²⁰F in the p1/2–s1/2–d5/2 shell model with pairing and quadrupole forces

²⁰F is modelled as three protons and five neutrons outside an inert ¹²C core, in the finite basis of the orbits 0p1/2, 1s1/2 and 0d5/2 at ε = 0, 3.1 and 3.9 MeV. They interact only through isovector pairing of time-reversed states, with G = 1 MeV (so that a J = 0 pair in one orbit gains (j + ½)G), and the force −0.2 MeV·(r₁r₂/b²)² P₂(cos θ₁₂) between distinct nucleons, for oscillator orbitals of length b. Bound the ground-state energy E, the lowest of 3,780 levels.

After allowing for any numerical error, bounds are rounded outwards (lower ones down, upper ones up). Gaps come from the printed numbers, and each set of other percentages is rounded to sum to 100%.

Diagonal elements of the interaction V, in MeV:
p1/2–p1/2, J = 0, 1: −1.00, 0
p1/2–s1/2, J = 0, 1: 0, 0 (T = 0) and 0, 0 (T = 1)
p1/2–d5/2, J = 2, 3: 0, 0 (T = 0) and 0, 0 (T = 1)
s1/2–s1/2, J = 0, 1: −1.00, 0
s1/2–d5/2, J = 2, 3: 0.08, −0.40 (T = 0) and −0.08, 0.40 (T = 1)
d5/2–d5/2, J = 0…5: −3.56, −0.37, −0.06, 0.23, 0.28, −0.20
Between J = 0 pairs in p1/2, s1/2, d5/2, V ≈ [−1.00, −1.00, −1.73; −1.00, −1.00, −2.42; −1.73, −2.42, −3.56].

Average over all determinants of protons (p1/2)² (s1/2)¹, neutrons (p1/2)² (s1/2)² (d5/2)¹. Pair counts times means of the unrounded V, isospin 0 then 1, are 3·0 + 3·(−1.000) for p1/2–p1/2, 1.5·0 + 1.5·(−1.000) for s1/2–s1/2 and 0.5·(−0.200) + 2.5·0.200 for s1/2–d5/2, with a mean of 0 for the other 16 pairs. With Σε = 13.2, this centroid, which E can't exceed, is about 9.10.

H is the sum over 28 pairs of V + (ε₁ + ε₂)/7, whose lowest eigenvalues, with their (J, T), are at least −4.976 (0⁺, 1), −0.001 (1⁺, 0), 0.001 (0⁺, 1) and 0.276 (3⁺, 0). So E ≥ 28·(−4.976) ≥ −139.33. By Yang's bound one pair state holds at most 8·14/(2·20) = 14/5 pairs, so filling the multiplets gives E ≥ (42/5)·(−4.976) + (42/5)·(−0.001) + (42/5)·0.001 + (14/5)·0.276 ≥ −41.03.

Minimizing ⟨H⟩ over two-body density matrices that obey necessary conditions gives a lower bound. Coupled to good angular momentum, the matrix has 30 entries, with ⟨T²⟩ ≥ 2. D, Q and G require ⟨O†O⟩ ≥ 0 for O = aa, a†a† and a†a, and T1 and T2 require ⟨O†O + OO†⟩ ≥ 0 for a†a†a† and a†a†a, in blocks labelled by the rank, parity and isospin of O. Where a row's optimum clearly violates a block not yet imposed, one is named. The last row gives up isospin averaging, to fix exactly Z = 3 valence protons.
conditions | blocks, largest size | E ≥ | gap | violated eigenvalue | time
D | 16, 3 | −139.32 | 2499% | G(1⁺, 0): −2.7 | 10 ms
DQ | 32, 3 | −139.32 | 2499% | G(1⁺, 0): −2.7 | 20 ms
DG | 36, 3 | −2.24 | 99% | Q(1⁺, 0): −0.045 | 30 ms
DQG | 52, 3 | −2.23 | 98% | T2(1/2⁺, 1/2): −0.16 | 30 ms
+T1 | 75, 8 | −2.22 | 98% | T2(1/2⁺, 1/2): −0.13 | 50 ms
+T2 | 102, 24 | −0.48 | 68% | – | 0.1 s
+sharp Z | 110, 48 | −0.19 | 63% | – | 0.7 s
From above, Hartree–Fock (0.2 s) gives 8.73 and diagonalization in the better parity sector (1,880 states, 40 ms) gives 3.39. So −0.19 ≤ E ≤ 3.39 MeV, with the lower bound from the +sharp Z row, whose own certificate isn't printed. Gaps to that upper bound are shares of 5.71 MeV, the trial state's gain below the centroid.

In the trial state, the DQG certificate's squares make up its gap of 5.62 MeV (T² 59%, G 26%, D 15%, Q under 1%). Of its 20 G blocks, these matter most. Listed, from unrounded values, are the lowest eigenvalue at the DQ optimum, the MeV lost if the block is dropped, its squares' value in the trial state, and the main transitions in its leading square.
block | eigenvalue | loss | value | transitions
(1⁺, 0) | −2.66 | 6.9 | 0.005 | 96% d5/2→d5/2, 4% s1/2→s1/2
(3⁺, 0) | −2.48 | 3.3 | 0.04 | 55% d5/2→s1/2, 26% s1/2→d5/2, 19% d5/2→d5/2
(3⁻, 0) | −2.36 | 2.4 | 0.08 | 88% d5/2→p1/2, 12% p1/2→d5/2
(2⁻, 0) | −2.36 | 1.8 | 0.06 | 88% d5/2→p1/2, 12% p1/2→d5/2
(2⁺, 0) | −2.48 | 1.1 | 0.01 | 62% d5/2→s1/2, 38% s1/2→d5/2
(1⁻, 0) | −2.54 | 0.86 | 0.01 | 87% s1/2→p1/2, 13% p1/2→s1/2
(0⁻, 0) | −2.54 | 0.68 | 0.005 | 87% s1/2→p1/2, 13% p1/2→s1/2
(5⁺, 0) | −2.31 | 0.65 | 0.01 | 100% d5/2→d5/2

The orbits' occupations (uncertified), and the number of pairs in the fullest J = 0 isotriplet, with I the total spin:
optimum | p1/2 | s1/2 | d5/2 | pairs | ⟨I²⟩
DQ | 1.61 | 1.78 | 4.61 | 28.00 | −257.3
DQG | 2.97 | 1.92 | 3.10 | 3.12 | 0.0
+T1 | 3.00 | 1.86 | 3.14 | 3.11 | 0.0
+T2 | 3.59 | 1.70 | 2.71 | 3.14 | 0.2
Hartree–Fock | 4.00 | 1.85 | 2.15 | 3.00 | 13.2
diagonalization | 3.49 | 1.38 | 3.14 | 2.91 | 0

Neighbouring nuclei, with the same H, have these two lower bounds and upper bound:
nucleus | DQG | +T2, proton number fixed exactly | E ≤
¹⁸F | −5.08 | −4.40 | −2.70
¹⁹F | −4.05 | −2.84 | −0.08
²⁰F | −2.23 | −0.19 | 3.39
²¹F | 0.62 | 3.34 | 6.15
²²F | 4.47 | 7.73 | 12.89
Removing a neutron from ²⁰F changes E by −6.23 to 0.11 MeV. E(¹⁹F) + E(²¹F) − 2E(²⁰F) is between −6.28 and 6.45, which leaves its sign open.